Barta bounds for the 2sσ level of SiF²²⁺ at R = 0.2

An electron in ℝ³ has H = −½Δ − 14/r_A − 9/r_B in atomic units, with A and B fixed 0.2 apart. With ξ = (r_A+r_B)/0.2 and η = (r_B−r_A)/0.2, 2sσ is f(ξ)g(η), where f has one node and g has no node. We enclose its energy E without any integral.

Bounds are rounded outwards (lower ones down, upper ones up). Gaps come from the printed bounds.

For E = −50p², 2r_Ar_B(H−E) acts on fg as the sum of
X = −(ξ²−1)∂² − 2ξ∂ + p²(ξ²−1) − 4.6ξ and Y = −(1−η²)∂² + 2η∂ + p²(1−η²) − η.
X's second eigenvalue α and Y's lowest β grow with p and cancel at 2sσ, so α + β ≥ 0 at some p proves E ≥ −50p². Barta's inequality, applied between the nodes, keeps them within the ranges of Xf/f and Yg/g for trial functions with the right numbers of nodes. These ratios have poles unless Xf and Yg vanish at the nodes.

From below, take p = 0.98, t = (ξ−1)/(ξ+1) in [0,1), and f = (ξ+1)^(1.35) e^(−0.98ξ)h(t). Then Xf/f has the term (1.96×2.35 − 4.6)ξ ≥ 0.006, and the rest is −3.996 − 1.8225t − [t(1−t)²h″ + (1 − 3.22t − 1.7t²)h′]/h. Put h = (t−0.273)exp(∫v dt) with v ≈ 0.0200, which makes Xf vanish at 0.273. That makes the rest
−0.3530 + 0.0103t − 0.0052t² − 0.0004t³,
whose turning and end values are −0.3530 at t = 0, −0.3482 at 0.90 and −0.3482 at 1. Adding the ξ term's 0.006, α ≥ −0.347.
Put g = exp(∫v dη) with v = 0.52 + 0.21η. Then Yg/g = 0.9604 − η − 0.9604η² − (1−η²)(0.4804 + 0.2184η + 0.0441η²) + 2η(0.52 + 0.21η)
= 0.48 − 0.1784η − 0.1041η² + 0.2184η³ + 0.0441η⁴,
whose turning and end values are 0.3800 at η = −1, 0.5219 at −0.40, 0.3878 at 0.64 and 0.4600 at 1. So β ≥ 0.380, α + β ≥ 0.033, and E ≥ −50(0.98)² ≥ −48.02. Here and below, coefficients are shown rounded, but each step and value uses the exact ones.

From above, take p = 0.969, and f = (ξ+1)^(1.373) e^(−0.969ξ)h(t). Then Xf/f has the term (1.938×2.373 − 4.6)ξ ≤ −0.001126, and the rest is −4.0339 − 1.8851t − [t(1−t)²h″ + (1 − 3.13t − 1.746t²)h′]/h. Put h = (t−0.2784)exp(∫v dt) with v = ℓ + (t−0.2784)(0.001), where ℓ ≈ 0.0232 has the least degree that makes Xf vanish at 0.2784. That makes the rest
−0.4648 + 0.0078t + 0.0038t² − 0.0017t³ − (4×10⁻⁵)t⁴ − (1×10⁻⁶)t⁵,
which runs from −0.4648 at t = 0 to −0.4550 at 1. Adding the ξ term's −0.001126, α ≤ −0.456.
Put g = exp(∫v dη) with v = 0.592 + 0.135η. Then Yg/g = 0.9390 − η − 0.9390η² − (1−η²)(0.4855 + 0.1598η + 0.0182η²) + 2η(0.592 + 0.135η)
= 0.4535 + 0.0242η − 0.2017η² + 0.1598η³ + 0.0182η⁴,
whose turning and end values are 0.0860 at η = −1, 0.4543 at 0.06, 0.4308 at 0.70 and 0.4540 at 1. So β ≤ 0.455, α + β ≤ −0.001, and E ≤ −50(0.969)² ≤ −46.94.

At p = 0.98, α's floor −0.347 becomes −0.99 with the node 0.273 at 0.263 and −0.62 with the node 0.273 at 0.283. At p = 0.98, β's floor 0.380 becomes −0.58 without the coefficient 0.52 and −0.04 without the coefficient 0.21. Without (ξ+1)^(1.35), Xf/f would fall like −2.64ξ and give no bound.

Tuning p, the nodes and the polynomials in the two exponents, of the listed degrees in t and η, gives these bounds on E. It starts from a fit to the finite-difference results below. The slack is how far the floors lie under α and β at the true p.
degrees | lower | upper | gap/(−E) | slack under α, β | time
1, 0 | −60.7 | −41.6 | 40% | 0.0008, 1 | 50 ms
1, 1 | −51.0 | −46.4 | 9.7% | 0.0008, 0.4 | 70 ms
2, 2 | −47.64 | −47.02 | 1.3% | 5×10⁻⁵, 0.05 | 80 ms
2, 3 | −47.292 | −47.250 | 0.089% | 5×10⁻⁵, 0.003 | 50 ms
3, 4 | −47.274 | −47.262 | 0.025% | 2×10⁻⁶, 0.0006 | 70 ms
4, 6 | −47.26852 | −47.26837 | 0.00032% | <10⁻⁶, 1×10⁻⁵ | 70 ms

Finite differences, uncertified, give E ≈ −47.2684 and α = −β ≈ −0.4262, with f vanishing at t ≈ 0.277. At degree 2, the best Yg/g touches its floor at −1.00 (weight 0.16) and 0.61 (weight 0.84), the weights being the Lagrange multipliers of the search for the highest floor. As a distribution these have ⟨η⟩ = 0.35 and ⟨η²⟩ = 0.47, against the true 0.35 and 0.40.